The ²N terms of h¹⁹ with Coulomb repulsion on a sphere: a test of Hund's first rule by pair counting

19 electrons occupy the 22 states of one l = 5 shell, without spin–orbit coupling. With n_λ the number of pairs of orbital angular momentum λ,
H = 100 n₀ + 24 n₁ + 26 n₂ + n₃ + 4 n₄ − 11 n₅ − 5 n₆ − 16 n₇ − 5 n₈ − 14 n₉ + 21 n₁₀,
scaled and rounded from Coulomb repulsion on a sphere's surface, less its monopole part. Bound E, the lowest of the two ²N terms, and compare it with the term that Hund's rules pick.

Bounds are rounded outwards (lower ones down, upper ones up), the certificate's collected terms down, and the distance to Hund's term up. Gaps and percentages come from the printed numbers.

Hund's term ⁴Q occurs once and contains the determinant with m = 5, …, −5 up and m = 5, 4, 3, 2, 1, 0, −1, −2 down. That has n₀ = 8/11, n₁ = 72/11, n₂ = 40/11, n₃ = 168/11, n₄ = 72/11, n₅ = 24, n₆ = 104/11, n₇ ≈ 33.43, n₈ = 136/11, n₉ ≈ 43.75 and n₁₀ = 168/11, so, from the unrounded numbers, E(⁴Q) ≈ −833.96.

Minimizing ⟨H⟩ over mean n_λ ≥ 0, under conditions that every state obeys, bounds E from below. Of the 171 pairs, spin 1/2 makes Y = n₁ + n₃ + n₅ + n₇ + n₉ = S(S + 1)/2 + 3·19·17/8 = 243/2 triplets. L = 10 fixes X = 2 n₁ + 6 n₂ + 12 n₃ + 20 n₄ + 30 n₅ + 42 n₆ + 56 n₇ + 72 n₈ + 90 n₉ + 110 n₁₀ at 110 + 19·17·30 = 9800. So E ≥ −2191.5, at n₆ = 284/15, n₇ = 243/2 and n₈ = 917/30. The squares of the charge and spin multipoles of rank k ≤ 10 can't be negative: G_k = 19 + 2 Σ R_k n_λ ≥ 0 and G′_k = 57 + 2 (Σ_(λ odd) − 3 Σ_(λ even)) R_k n_λ ≥ 0, with the 6j symbol R_k = 11(−1)^λ{5 5 λ; 5 5 k}. The three holes form pairs too. In a channel of w = 2λ + 1 (singlet) or 3(2λ + 1) (triplet) states, reordering the operators counts h_λ = n_λ + w(1 − 2·19/22) ≥ 0 of them, so n₀ ≥ 8/11, n₁ ≥ 72/11, n₂ ≥ 40/11, n₃ ≥ 168/11, n₄ ≥ 72/11, n₅ ≥ 24, n₆ ≥ 104/11, n₇ ≥ 360/11, n₈ ≥ 136/11, n₉ ≥ 456/11 and n₁₀ ≥ 168/11. With v particles unpaired (the seniority), the quasi-spin Casimir gives n₀ = (19 − v)(5 − v)/44. Only v = 3 occurs here, so n₀ = 8/11.

Each step imposes the violated condition that raises the bound most. Only the closest runners-up are named, and bounds come from the unrounded minima.
1. G₂ = 19 + (390 n₀ + 351 n₁ + 277 n₂ + 176 n₃ + 60 n₄ − 55 n₅ − 149 n₆ − 198 n₇ − 174 n₈ − 45 n₉ + 225 n₁₀)/195 is −146 there. Imposing G₂ ≥ 0 gives E ≥ −1428.5, at n₄ ≈ 45.49, n₅ ≈ 36.89, n₆ ≈ 4.01 and n₉ ≈ 84.61. In its place, n₁₀ ≥ 168/11 would give −1771.1, n₃ ≥ 168/11 would give −1925.8 and n₁ ≥ 72/11 would give −1929.7.
2. G₄ = 19 + (234 n₀ + 156 n₁ + 36 n₂ − 69 n₃ − 107 n₄ − 60 n₅ + 36 n₆ + 96 n₇ + 36 n₈ − 108 n₉ + 36 n₁₀)/117 is −118 there. Imposing G₄ ≥ 0 gives E ≥ −1006.5, at n₃ ≈ 39.31, n₆ ≈ 33.09, n₇ ≈ 37.18, n₉ ≈ 45.01 and n₁₀ ≈ 16.41. In its place, n₁₀ ≥ 168/11 would give −1185.2, G′₉ (which was −93) would give −1207.4 and n₇ ≥ 360/11 would give −1297.7.
3. G₆ = 19 + (13260 n₀ + 3978 n₁ − 5066 n₂ − 5032 n₃ + 2040 n₄ + 5015 n₅ − 1271 n₆ − 4878 n₇ + 4614 n₈ − 1665 n₉ + 225 n₁₀)/6630 is −55.3 there. Imposing G₆ ≥ 0 gives E ≥ −941.8, at n₁ ≈ 25.08, n₃ ≈ 3.66, n₅ ≈ 6.34, n₆ = 99/2, n₇ ≈ 10.05 and n₉ ≈ 76.38. In its place, n₅ ≥ 24 would give −943.2.
4. Imposing n₀ ≥ 8/11 gives E ≥ −899.4, at n₀ = 8/11, n₁ ≈ 23.98, n₃ ≈ 4.28, n₅ ≈ 6.29, n₆ ≈ 48.77, n₇ ≈ 10.66 and n₉ ≈ 76.30. In its place, G₁₀ (which was −24) would give −904.7.
5. G₁₀ = 19 + (352716 n₀ − 293930 n₁ + 203490 n₂ − 116280 n₃ + 54264 n₄ − 20349 n₅ + 5985 n₆ − 1330 n₇ + 210 n₈ − 21 n₉ + n₁₀)/176358 is −21.5 there. Imposing G₁₀ ≥ 0 gives E ≥ −866.7, at n₀ = 8/11, n₁ ≈ 16.03, n₄ ≈ 23.21, n₅ ≈ 10.09, n₆ ≈ 16.65, n₇ ≈ 37.14, n₉ ≈ 58.24 and n₁₀ ≈ 8.91. In its place, n₁₀ ≥ 168/11 would give −875.8.
6. Imposing n₂ ≥ 40/11 gives E ≥ −862.5, at n₀ = 8/11, n₁ ≈ 16.62, n₂ = 40/11, n₄ ≈ 12.70, n₅ ≈ 13.15, n₆ ≈ 25.97, n₇ ≈ 28.28, n₉ ≈ 63.45 and n₁₀ ≈ 6.47. In its place, G′₃ (which was −101) would give −863.2.
7. G₅ = 19 − (156 n₀ + 78 n₁ − 22 n₂ − 72 n₃ − 40 n₄ + 33 n₅ + 59 n₆ − 6 n₇ − 66 n₈ + 45 n₉ − 9 n₁₀)/78 is −50.4 there. Imposing G₅ ≥ 0 gives E ≥ −858.4, at n₀ = 8/11, n₁ ≈ 16.88, n₂ = 40/11, n₃ ≈ 5.40, n₄ ≈ 23.53, n₆ ≈ 1.99, n₇ ≈ 37.61, n₈ ≈ 18.00, n₉ ≈ 61.62 and n₁₀ ≈ 1.62. In its place, G′₃ (which was −93) would give −858.8.
8. Imposing n₁₀ ≥ 168/11 gives E ≥ −857.3, at n₀ = 8/11, n₁ ≈ 4.70, n₂ = 40/11, n₃ ≈ 20.33, n₅ ≈ 25.75, n₆ ≈ 16.38, n₇ ≈ 27.95, n₈ ≈ 13.48, n₉ ≈ 42.76 and n₁₀ = 168/11. In its place, n₅ ≥ 24 would give −858.3.
9. Imposing n₁ ≥ 72/11 gives E ≥ −845.3, at n₀ = 8/11, n₁ = 72/11, n₂ = 40/11, n₃ ≈ 9.32, n₄ ≈ 15.81, n₅ ≈ 21.86, n₆ ≈ 6.71, n₇ ≈ 39.67, n₈ ≈ 7.34, n₉ ≈ 44.10 and n₁₀ = 168/11. In its place, n₄ ≥ 72/11 would give −852.3.
10. Imposing n₃ ≥ 168/11 gives E ≥ −829.4, at n₀ = 8/11, n₁ = 72/11, n₂ = 40/11, n₃ = 168/11, n₄ ≈ 5.97, n₅ ≈ 23.13, n₆ ≈ 12.14, n₇ ≈ 34.02, n₈ ≈ 11.75, n₉ ≈ 42.52 and n₁₀ = 168/11. In its place, G₇ (which was −14) would give −837.0.
11. Imposing n₄ ≥ 72/11 gives E ≥ −826.9, at n₀ = 8/11, n₁ = 72/11, n₂ = 40/11, n₃ = 168/11, n₄ = 72/11, n₅ ≈ 22.76, n₆ ≈ 11.07, n₇ ≈ 34.75, n₈ ≈ 12.24, n₉ ≈ 42.17 and n₁₀ = 168/11. In its place, n₈ ≥ 136/11 would give −829.3.
12. Imposing n₅ ≥ 24 gives E ≥ −822.3, at n₀ = 8/11, n₁ = 72/11, n₂ = 40/11, n₃ = 168/11, n₄ = 72/11, n₅ = 24, n₆ ≈ 9.06, n₇ ≈ 34.34, n₈ ≈ 14.26, n₉ ≈ 41.34 and n₁₀ = 168/11. In its place, n₈ ≥ 136/11 would give −826.6.
13. Imposing n₆ ≥ 104/11 gives E ≥ −821.6, at n₀ = 8/11, n₁ = 72/11, n₂ = 40/11, n₃ = 168/11, n₄ = 72/11, n₅ = 24, n₆ = 104/11, n₇ ≈ 33.99, n₈ = 305/22, n₉ ≈ 41.69 and n₁₀ = 168/11. In its place, n₉ ≥ 456/11 would give −822.1.
Now all 31 hold. For a certificate, subtract the conditions with rounded multipliers, collect terms, and give all 171 pairs the lowest coefficient:
H ≥ H − 109.235 h₀ − 34.8824 h₂ − 23.7647 h₁₀ − 43.1765 h₁ − 19.5882 h₃ − 12.0588 h₄ − 6.52941 h₅ − 1.76471 h₆ + 10.0588 (Y − 243/2) − 0.0588235 (X − 9800)
≥ 757.6623 − 9.2350 n₀ − 9.2354 n₁ − 9.2354 n₂ − 9.2353 n₃ − 9.2353 n₄ − 9.2354 n₅ − 9.2353 n₆ − 9.2354 n₇ − 9.2353 n₈ − 9.2354 n₉ − 9.2353 n₁₀
≥ 757.6623 − 171·9.2354 ≥ −821.6.

The best ²N vector in 9 determinants, with n_λ ≈ 0.73, 6.55, 3.64, 15.27, 6.55, 24.24, 9.72, 33.34, 13.59, 42.09, 15.28, gives E ≤ −819.2. Its excess of 2.4 over −821.6 comes from the certificate's terms (multiplier times value in the unrounded state), led by 6.52941·0.243 for h₅ (66%), 1.76471·0.261 for h₆ (19%) and 23.7647·0.00982 for h₁₀ (10%). The other 5% is rounding and smaller terms. The linear program (10 ms) leaves a gap of 16% of 14.8, that vector's distance to ⁴Q. For O cubic in the fermion operators, O†O + OO† ≥ 0 has no three-body part. These T1 and T2 conditions (0.2 s) don't change the figure.
So 12.3 ≤ E − E(⁴Q) ≤ 14.8. The ²N terms obey Hund's first rule, as is proved from step 10 on.

Lower and upper bounds on the lowest term of each of these types, measured from ⁴Q:
term | how many | linear program | + T1, T2 | at most
²I | 3 | 14.7 | 14.7 | 33.8
²K | 3 | 12.0 | 13.1 | 17.6
²L | 3 | 11.8 | 12.3 | 15.6
²M | 2 | 11.8 | 12.1 | 21.5
²N | 2 | 12.3 | 12.3 | 14.8
²O | 2 | 13.6 | 13.6 | 14.8
²Q | 1 | 16.9 | 18.3 | 41.4
²R | 1 | 34.6 | 34.6 | 34.8
²T | 1 | 53.8 | 53.8 | 54.0